The transverse-field Ising model on a 12-site fragment of the face-centred cubic lattice, at Γ = 1

With Pauli matrices on 12 sites, H = C − Γ Σ Xᵢ and C = Σ J ZᵢZⱼ over 16 bonds:
J = −1 on 1–2, 1–3, 2–3, 3–5, 3–6, 4–5, 4–7, 5–7, 6–8, 6–9, 7–10, 8–9, 8–10, 10–11, 10–12, 11–12
Bound the lowest energy E₀.

Bounds are rounded outwards (lower ones down, upper ones up), and the values g(b) are rounded down before they are summed. Errors come from the printed bounds.

C is least, −16, in 2 configurations, such as all up. So −16 − 12×1 = −28 ≤ E₀ ≤ −16. Give each site half of its bonds' energy, of size at most ½Σ|J|. Xᵢ anticommutes with that, so E₀ ≥ −6×√(1² + 1²) − 4×√(1² + 1.5²) − 2×√(1² + 2²) ≥ −20.169.

No off-diagonal element is positive, so E₀ ≥ min Hψ/ψ over configurations, for any ψ > 0 (Barta). Take ψ = r^(C/2) with r = 0.647. If flipping site i raises C by 2bᵢ, then Hψ/ψ = Σ g(bᵢ) with g(b) = −b/2 − 0.647ᵇ, which is at least −2.176 at b = 4, −1.771 at 3, −1.419 at 2, −1.147 at 1, −1 at 0, −1.046 at −1, −1.389 at −2, −2.193 at −3, −3.707 at −4. The worst configuration at each value of C:
C | configurations | down spins of the worst | Hψ/ψ
−16 | 2 | {} | 2g(4) + 4g(3) + 6g(2) ≥ −19.95
−12 | 28 | {1} | g(4) + 4g(3) + 5g(2) + g(0) + g(−2) ≥ −18.744
−10 | 32 | {5} | g(4) + 2g(3) + 6g(2) + g(1) + g(0) + g(−3) ≥ −18.572
−8 | 150 | {3} | g(4) + 2g(3) + 4g(2) + 2g(1) + 2g(0) + g(−4) ≥ −19.395
−6 | 256 | {1,5} | g(4) + 2g(3) + 3g(2) + g(1) + 3g(0) + g(−2) + g(−3) ≥ −17.704
−4 | 424 | {3,4} | g(4) + g(3) + 3g(2) + 2g(1) + 2g(0) + g(−1) + g(−2) + g(−4) ≥ −18.64
−2 | 704 | {3,7} | g(3) + 4g(2) + g(1) + 3g(0) + g(−1) + g(−3) + g(−4) ≥ −18.54
0 | 718 | {1,2,5,6} | g(4) + 2g(2) + 2g(1) + 4g(0) + 2g(−3) + g(−4) ≥ −19.401
2 | 768 | {1,2,5,6,7} | 3g(2) + g(1) + 3g(0) + 2g(−1) + g(−2) + g(−3) + g(−4) ≥ −17.785
4 | 636 | {3,4,10} | g(2) + 2g(1) + 4g(0) + 2g(−1) + g(−2) + 2g(−4) ≥ −18.608
6 | 288 | {1,4,6,10} | g(1) + 5g(0) + 2g(−1) + 2g(−2) + g(−3) + g(−4) ≥ −16.917
8 | 90 | {1,2,5,6,10} | 6g(0) + 2g(−1) + 2g(−3) + 2g(−4) ≥ −19.892
So Barta's bound is E₀ ≥ −19.95.

The eigenvector certifies −18.45662 ≤ E₀ ≤ −18.45661. It has mean X ≈ 0.42, and weight ≈ 0.56 on the 2 minima of C. Optimized Barta and Rayleigh bounds, with sizes counted after symmetry, and errors from that upper end relative to the 2.45661 that it gains below −16:
  log ψ ∝ C (1 parameter): −19.939 (60%) and −17.649 (33%)
  a weight per bond (5 parameters): −19.241 (32%) and −17.880 (23%)
  + ZᵢZⱼ at distance 2 (9 parameters, 0.2 s): −18.855 (16%) and −18.277 (7.3%)
  + all ZᵢZⱼ (17 parameters, 0.2 s): −18.714 (10%) and −18.382 (3.0%)
  + any function of each bᵢ (20 parameters, 0.2 s): −18.576 (4.9%) and −18.418 (1.6%)
Minimizing ⟨H⟩ subject only to ⟨O†O⟩ ≥ 0 needs no enumeration. It gives −18.836 (15%; 55 moments) with O spanned by 1 and single Paulis, −18.836 (15%; 110 moments) with bond ZZ too and −18.488 (1.3%; 608 moments, 1 s) with all bond strings.

The two simple lower bounds at other fields, each retuned:
Γ | anticommutation ≥ | r | Barta ≥ | E₀ ≤
0.25 | −16.30 | 0.43 | −16.38 | −16.15
3 | −39.61 | 0.843 | −39.02 | −37.52
10 | −121.15 | 0.9504 | −120.86 | −120.41